Proving Temple's hypothesis for ¹Σ⁺, ³Σ⁺ and ³Π in NBe⁹⁺ at R = 0.6 bohr

Two electrons move in the continuum around fixed nuclei: N and Be are a distance R apart, where R = 0.6. In atomic units Ĥ = h₁ + h₂ + 1/r₁₂, with h = −∇²/2 − 7/r_N − 4/r_Be. Energies omit the nuclear repulsion, 28/0.6 ≈ 46.667. The point group is C∞v, of whose rotations about the z axis only multiples of 45° are used to sort the states. In each of the sectors ¹Σ⁺ (totally symmetric), ³Σ⁺ and ³Π (transforming like x), the levels are E₀ ≤ E₁ ≤ …, with each multiplet counted once. How much repulsion must a bound on E₁ keep for Temple's inequality to bound E₀?

Bounds are rounded outwards (lower ones and ρ down, upper ones up). Gaps and widths come from the printed numbers, and the gaps are rounded up.

For a normalized ψ of K symmetrized correlated Gaussians, λ = ⟨Ĥ⟩ is an upper bound and r = (Ĥ − λ)ψ is the residual. If λ < ρ ≤ E₁, then (Ĥ − E₀)(Ĥ − ρ) ≥ 0, which gives Temple's E₀ ≥ λ − ‖r‖²/(ρ − λ). Even with half its kinetic energy, h is certified to stay above −59. So with T the electrons' kinetic energy and any s > 0, Ĥ + c ≥ (T + s)/2 for c = 118 + s/2. Dividing the product by Ĥ + c discounts the residual's short wavelengths, and gives the weighted bound E₀ ≥ λ − μ(ρ + c)/(ρ − λ) for a certified μ ≥ 2⟨r|(T + s)⁻¹|r⟩. Both norms are rounded up far enough to cover the rounding of λ.

The states of h below −2.9 are counted by the eigenvalues above 1 of its Birman–Schwinger kernel. Expanding that in 1300 Sturmians, with a bound on the rest, shows that eigenvalue number 31 is at most 0.967, so there are only 30: 10×σ + 6×π + 3×δ + φ. Gaussian orbitals |i⟩ approximate those, and 5×σ + 3×π + δ more, marked °, allow for correlation. Bounds on their residuals prove h ≥ Σ eᵢ|i⟩⟨i| − 2.9(1 − P), where P projects on all 43. These are the main ones used below, with their radius about the centre of charge, their mean inverse distance from each kind of centre (which shows where they sit) and their e:

orbital | √⟨r²⟩ | ⟨1/r_N⟩ | ⟨1/r_Be⟩ | e
1σ | 0.317 | 6.88 | 1.78 | −31.349
2σ | 0.493 | 2.13 | 4.36 | −18.392
1π | 0.652 | 1.97 | 1.56 | −11.653
3σ | 0.875 | 1.91 | 1.08 | −10.074
4σ | 0.83 | 1.65 | 1.77 | −7.960
5σ | 1.2 | 1.07 | 1.43 | −7.219
2π | 1.0 | 1.24 | 1.30 | −6.918
3π | 1.4 | 0.97 | 0.85 | −5.655
6σ | 1.7 | 0.93 | 0.65 | −5.045
4π | 1.7 | 0.72 | 0.73 | −3.873
5π | 2.0 | 0.69 | 0.71 | −3.842
10σ | 2.9 | 0.56 | 0.43 | −3.032
7π° | 1.3 | 2.03 | 1.09 | −1.273
8π° | 1.2 | 1.40 | 2.42 | −0.634
12σ° | 1.0 | 2.15 | 3.78 | −0.564
13σ° | 0.84 | 3.14 | 2.96 | 0.746
14σ° | 0.95 | 3.74 | 2.07 | 1.114
15σ° | 0.45 | 7.04 | 3.28 | 13.042

Without repulsion a configuration has its bare energy, the sum of its e. A state with an electron outside P is only known to lie above −31.349 − 2.9 = −34.249, a ceiling on every bound from these orbitals. Bazley's projection restores part of the repulsion: by Cauchy–Schwarz, 1/r₁₂ is at least the operator that is (Q r₁₂ Q)⁻¹ on a set Q of configurations and 0 elsewhere, so that replacement lowers every level. A bound is set either by an eigenvalue of the matrix inside Q or by something left outside. Q starts from the lowest two configurations. Each later step adds the lowest one outside if that holds the bound down, and otherwise the one that gains most at that step. The first few give a certificate: with their bare energies D on a diagonal and a rounded matrix M ≥ Q r₁₂ Q, completing squares in D + M⁻¹ − x leaves as many negative ones as there are eigenvalues below x. That is done with the exact M⁻¹ and shown rounded, without terms under 0.0005, and rounding M and x can leave it a little below the table's row for the same configurations. The conclusions use each table's last row, and not these short certificates. Each table also shows how far below λ the two bounds on E₀ fall with that ρ, rounded up.

¹Σ⁺ has 15·16/2 (σ⊗σ) + 9·10/2 (π⊗π) + 4·5/2 (δ⊗δ) + 1·2/2 (φ⊗φ) = 176 configurations. With K = 128 (7.0 s), λ = −58.568113, ‖r‖² = 13.6, s = 20, c = 128 and μ = 2.02×10⁻⁵.

added to Q | its bare energy | ρ set by | ρ | ρ − λ | Temple gap | weighted gap
nothing |  | 1σ 2σ | −49.75 | 8.818113 | 1.55 | 0.000180
(1σ)² | −31.349 − 31.349 = −62.698 | 1σ 2σ | −49.75 | 8.818113 | 1.55 | 0.000180
1σ 2σ | −31.349 − 18.392 = −49.741 | Q's matrix | −48.02 | 10.548113 | 1.29 | 0.000154
1σ 4σ | −31.349 − 7.960 = −39.309 | Q's matrix | −47.98 | 10.588113 | 1.29 | 0.000153
1σ 5σ | −31.349 − 7.219 = −38.568 | Q's matrix | −47.95 | 10.618113 | 1.29 | 0.000153
1σ 12σ° | −31.349 − 0.564 = −31.913 | Q's matrix | −47.93 | 10.638113 | 1.28 | 0.000153
1σ 15σ° | −31.349 + 13.042 = −18.307 | Q's matrix | −47.90 | 10.668113 | 1.28 | 0.000152
all 176 |  | Q's matrix | −47.69 | 10.878113 | 1.26 | 0.000150

Dropping the repulsion already gives ρ > λ. For the first three, with x = −47.982:

rows of M | rows of M⁻¹, to four decimals | diagonal of D + M⁻¹ − x
0.321  −0.076  −0.016 | 3.2219  0.4258  0.1162 | −11.4941
−0.076  0.604  −0.106 | 0.4258  1.7498  0.2311 | −0.0092
−0.016  −0.106  0.832 | 0.1162  0.2311  1.2336 | 9.9066

The quadratic form is about −11.494(v₁ − 0.037v₂ − 0.010v₃)² + 9.908(v₃ + 0.024v₂)² + 0.0009v₂². Outside Q nothing is below 1σ 3σ at −41.423, so E₁ ≥ −47.982, against the table's −47.98.

³Σ⁺ has 15·14/2 (σ⊗σ) + 9·8/2 (π⊗π) + 4·3/2 (δ⊗δ) = 147 configurations. With K = 256 (24 s), λ = −48.037490, ‖r‖² = 7.25, s = 20, c = 128 and μ = 1.23×10⁻⁵.

added to Q | its bare energy | ρ set by | ρ | ρ − λ | Temple gap | weighted gap
nothing |  | 1σ 3σ | −41.43 | 6.607490 | 1.10 | 0.000162
1σ 2σ | −31.349 − 18.392 = −49.741 | 1σ 3σ | −41.43 | 6.607490 | 1.10 | 0.000162
1σ 3σ | −31.349 − 10.074 = −41.423 | Q's matrix | −40.16 | 7.877490 | 0.921 | 0.000138
1σ 6σ | −31.349 − 5.045 = −36.394 | Q's matrix | −40.12 | 7.917490 | 0.916 | 0.000137
1σ 14σ° | −31.349 + 1.114 = −30.235 | Q's matrix | −40.09 | 7.947490 | 0.913 | 0.000137
1σ 10σ | −31.349 − 3.032 = −34.381 | Q's matrix | −40.07 | 7.967490 | 0.910 | 0.000136
1σ 13σ° | −31.349 + 0.746 = −30.603 | Q's matrix | −40.05 | 7.987490 | 0.908 | 0.000136
all 147 |  | Q's matrix | −39.99 | 8.047490 | 0.901 | 0.000135

Dropping the repulsion already gives ρ > λ. For the first three, with x = −40.113:

rows of M | rows of M⁻¹, to four decimals | diagonal of D + M⁻¹ − x
0.662  −0.034  −0.012 | 1.5146  0.0709  0.0212 | −8.1134
−0.034  0.790  −0.214 | 0.0709  1.3176  0.1800 | 0.0076
−0.012  −0.214  1.571 | 0.0212  0.1800  0.6612 | 4.3802

The quadratic form is about −8.113(v₁ − 0.009v₂ − 0.003v₃)² + 4.380(v₃ + 0.041v₂)² + 0.0008v₂². Outside Q nothing is below 1σ 4σ at −39.309, so E₁ ≥ −40.113.

³Π has 15·9 (σ⊗π) + 9·4 (π⊗δ) + 4·1 (δ⊗φ) = 175 configurations. With K = 256 (35 s), λ = −41.296543, ‖r‖² = 13.0, s = 50, c = 143 and μ = 3.60×10⁻⁵. This ψ also reaches ³Φ, which Bazley's bound puts above −34.422.

added to Q | its bare energy | ρ set by | ρ | ρ − λ | Temple gap | weighted gap
nothing |  | 1σ 2π | −38.27 | 3.026543 | 4.30 | 0.001246
1σ 1π | −31.349 − 11.653 = −43.002 | 1σ 2π | −38.27 | 3.026543 | 4.30 | 0.001246
1σ 2π | −31.349 − 6.918 = −38.267 | Q's matrix | −37.26 | 4.036543 | 3.23 | 0.000944
1σ 5π | −31.349 − 3.842 = −35.191 | Q's matrix | −37.23 | 4.066543 | 3.20 | 0.000937
1σ 7π° | −31.349 − 1.273 = −32.622 | Q's matrix | −37.19 | 4.106543 | 3.17 | 0.000928
1σ 8π° | −31.349 − 0.634 = −31.983 | Q's matrix | −37.17 | 4.126543 | 3.16 | 0.000924
1σ 4π | −31.349 − 3.873 = −35.222 | Q's matrix | −37.17 | 4.126543 | 3.16 | 0.000924
all 175 |  | Q's matrix | −37.14 | 4.156543 | 3.13 | 0.000917

Dropping the repulsion already gives ρ > λ. For the first three, with x = −37.223:

rows of M | rows of M⁻¹, to four decimals | diagonal of D + M⁻¹ − x
0.680  −0.088  −0.028 | 1.4907  0.1423  0.0424 | −4.2883
−0.088  1.006  −0.282 | 0.1423  1.0501  0.1555 | 0.0061
−0.028  −0.282  1.930 | 0.0424  0.1555  0.5415 | 2.5735

The quadratic form is about −4.288(v₁ − 0.033v₂ − 0.010v₃)² + 2.574(v₃ + 0.061v₂)² + 0.0012v₂². Outside Q nothing is below 1σ 3π at −37.004, so E₁ ≥ −37.223.

Below, E₀ is enclosed by λ and the smallest gap. Separate Ritz calculations bound E₁ from above. The width of E₀'s enclosure is given relative to the ionization energy (the ion's ground energy, from a separate trial function, less this level's upper bound: −31.342 + 58.568 = 27.226 for ¹Σ⁺, −31.342 + 48.037 = 16.695 for ³Σ⁺, −31.342 + 41.296 = 9.954 for ³Π).

sector | leading configurations of E₀ → E₁ (uncertified) | E₀ | width | E₁ | E₁ − E₀
¹Σ⁺ | (1σ)² (99%) → 1σ 2σ (99%) | [−58.568263, −58.568113] | 0.00055% | [−47.69, −47.570] | [10.878, 10.999]
³Σ⁺ | 1σ 2σ (over 99%) → 1σ 3σ (99%) | [−48.037625, −48.037490] | 0.00081% | [−39.99, −39.956] | [8.047, 8.082]
³Π | 1σ 1π (99%) → 1σ 2π (98%) | [−41.297460, −41.296543] | 0.0092% | [−37.14, −37.098] | [4.156, 4.200]

The second Ritz value of ψ's Gaussians, −47.554 in ¹Σ⁺, −39.925 in ³Σ⁺ and −37.073 in ³Π, is above E₁ and would be a false ρ. The lowest triplet is ³Σ⁺, as the same methods give ³Π ≥ −41.297460, ³Δ ≥ −36.486, ³Φ ≥ −34.422 and at least −34.249 in every other sector.